Testing twelve moments of four fermion modes

The c are fermion operators, and n = c†c. Does any state have these means?
  (a) ⟨n₁⟩ = 0.7, ⟨n₂⟩ = 0.3, ⟨n₄⟩ = 0.7, ⟨n₁n₃⟩ = 0.2, ⟨n₁n₄⟩ = 0.45, ⟨n₃n₄⟩ = 0.05, ⟨c†₁c₄⟩ = 0, ⟨n₁c†₃c₄⟩ = 0.3, ⟨n₂c†₁c₃⟩ = 0.05, ⟨n₂c†₁c₄⟩ = 0.1, ⟨n₂c†₃c₄⟩ = 0.1, ⟨n₃c†₁c₄⟩ = −0.1
  (b) ⟨n₁⟩ = 0.66, ⟨n₂⟩ = 0.34, ⟨n₄⟩ = 0.34, ⟨n₁n₃⟩ = 0.32, ⟨n₁n₄⟩ = 0.02, ⟨n₃n₄⟩ = 0.32, ⟨c†₁c₄⟩ = −0.32, ⟨n₁c†₃c₄⟩ = 0.08, ⟨n₂c†₁c₃⟩ = −0.08, ⟨n₂c†₁c₄⟩ = 0, ⟨n₂c†₃c₄⟩ = 0, ⟨n₃c†₁c₄⟩ = −0.32
  (c) ⟨n₁⟩ = 0.28, ⟨n₂⟩ = 0.42, ⟨n₄⟩ = 0.72, ⟨n₁n₃⟩ = 0.18, ⟨n₁n₄⟩ = 0.08, ⟨n₃n₄⟩ = 0.32, ⟨c†₁c₄⟩ = −0.32, ⟨n₁c†₃c₄⟩ = −0.12, ⟨n₂c†₁c₃⟩ = 0.06, ⟨n₂c†₁c₄⟩ = −0.08, ⟨n₂c†₃c₄⟩ = 0.16, ⟨n₃c†₁c₄⟩ = −0.24
  (d) ⟨n₁⟩ = 0.62, ⟨n₂⟩ = 0.34, ⟨n₄⟩ = 0.52, ⟨n₁n₃⟩ = 0.42, ⟨n₁n₄⟩ = 0.42, ⟨n₃n₄⟩ = 0.42, ⟨c†₁c₄⟩ = −0.34, ⟨n₁c†₃c₄⟩ = 0.12, ⟨n₂c†₁c₃⟩ = 0.08, ⟨n₂c†₁c₄⟩ = 0.08, ⟨n₂c†₃c₄⟩ = 0.08, ⟨n₃c†₁c₄⟩ = −0.22

(a) For A = x₁·n₂ + x₂·c†₃c₁ + x₃·c†₃c₄ + x₄·c†₄c₁ with real x, every state has ⟨A†A⟩ = xᵀMx ≥ 0 (the G condition). Here Mᵢⱼ is the real part of ⟨Oᵢ†Oⱼ⟩, for the operators O in A. The given means are real, so the adjoint of each operator has the same mean:
  M₁₁ = ⟨n₂⟩; M₁₂ = ⟨n₂c†₁c₃⟩; M₁₃ = ⟨n₂c†₃c₄⟩; M₁₄ = ⟨n₂c†₁c₄⟩
  M₂₂ = ⟨n₁⟩ − ⟨n₁n₃⟩; M₂₃ = ⟨c†₁c₄⟩ − ⟨n₃c†₁c₄⟩; M₂₄ = −⟨n₁c†₃c₄⟩
  M₃₃ = ⟨n₄⟩ − ⟨n₃n₄⟩; M₃₄ = 0
  M₄₄ = ⟨n₁⟩ − ⟨n₁n₄⟩
With the given numbers, M = [[0.3, 0.05, 0.1, 0.1], [0.05, 0.5, 0.1, −0.3], [0.1, 0.1, 0.65, 0], [0.1, −0.3, 0, 0.25]]. No principal 2 × 2 minor is negative. Completing squares,
  20xᵀMx = (1/5)(2x₁ − 6x₂ + 5x₄)² + (1/13)(2x₁ + 2x₂ + 13x₃)² + (1/1170)(67x₁ + 54x₂)² + (19/18)x₁².

No square has a negative coefficient, which proves nothing by itself. But the means are those of |1100⟩ + 2|1010⟩ + 3|1001⟩ − |0110⟩ − 2|0101⟩ + |0011⟩ (created in the order of the modes), of squared norm 20.

(b) With the given numbers, M = [[0.34, −0.08, 0, 0], [−0.08, 0.34, 0, −0.08], [0, 0, 0.02, 0], [0, −0.08, 0, 0.64]]. Completing squares,
  50xᵀMx = x₃² + (1/2)(−x₂ + 8x₄)² + (1/17)(17x₁ − 4x₂)² + (529/34)x₂².

The means pass, and are those of 4|1100⟩ + 4|1010⟩ + |1001⟩ + |0110⟩ + 4|0011⟩, of squared norm 50.

(c) With the given numbers, M = [[0.42, 0.06, 0.16, −0.08], [0.06, 0.1, −0.08, 0.12], [0.16, −0.08, 0.4, 0], [−0.08, 0.12, 0, 0.2]]. Completing squares,
  50xᵀMx = (4/5)(2x₁ − x₂ + 5x₃)² + (2/5)(−2x₁ + 3x₂ + 5x₄)² + (1/15)(35x₁ + 3x₂)² − (982/15)x₁².

The squared forms are independent, so a negative coefficient makes xᵀMx negative for some x, and no state has these means. For example, A = n₂ − 2c†₃c₁ − c†₃c₄ + c†₄c₁ demands 5⟨n₁⟩ + ⟨n₂⟩ + ⟨n₄⟩ + 4⟨c†₁c₄⟩ − 4⟨n₁n₃⟩ − ⟨n₁n₄⟩ − ⟨n₃n₄⟩ + 4⟨n₁c†₃c₄⟩ − 4⟨n₂c†₁c₃⟩ + 2⟨n₂c†₁c₄⟩ − 2⟨n₂c†₃c₄⟩ − 4⟨n₃c†₁c₄⟩ ≥ 0, but 5·0.28 + 0.42 + 0.72 + 4·(−0.32) − 4·0.18 − 0.08 − 0.32 + 4·(−0.12) − 4·0.06 + 2·(−0.08) − 2·0.16 − 4·(−0.24) = −0.1.

(d) With the given numbers, M = [[0.34, 0.08, 0.08, 0.08], [0.08, 0.2, −0.12, −0.12], [0.08, −0.12, 0.1, 0], [0.08, −0.12, 0, 0.2]]. Completing squares,
  50xᵀMx = (1/5)(4x₁ − 6x₂ + 5x₃)² + (2/5)(2x₁ − 3x₂ + 5x₄)² + (1/305)(61x₁ + 56x₂)² − (676/61)x₂².

No state has these means: A = n₂ − c†₃c₁ − c†₃c₄ − c†₄c₁ demands 2⟨n₁⟩ + ⟨n₂⟩ + ⟨n₄⟩ + 2⟨c†₁c₄⟩ − ⟨n₁n₃⟩ − ⟨n₁n₄⟩ − ⟨n₃n₄⟩ − 2⟨n₁c†₃c₄⟩ − 2⟨n₂c†₁c₃⟩ − 2⟨n₂c†₁c₄⟩ − 2⟨n₂c†₃c₄⟩ − 2⟨n₃c†₁c₄⟩ ≥ 0, but 2·0.62 + 0.34 + 0.52 + 2·(−0.34) − 0.42 − 0.42 − 0.42 − 2·0.12 − 2·0.08 − 2·0.08 − 2·0.08 − 2·(−0.22) = −0.12.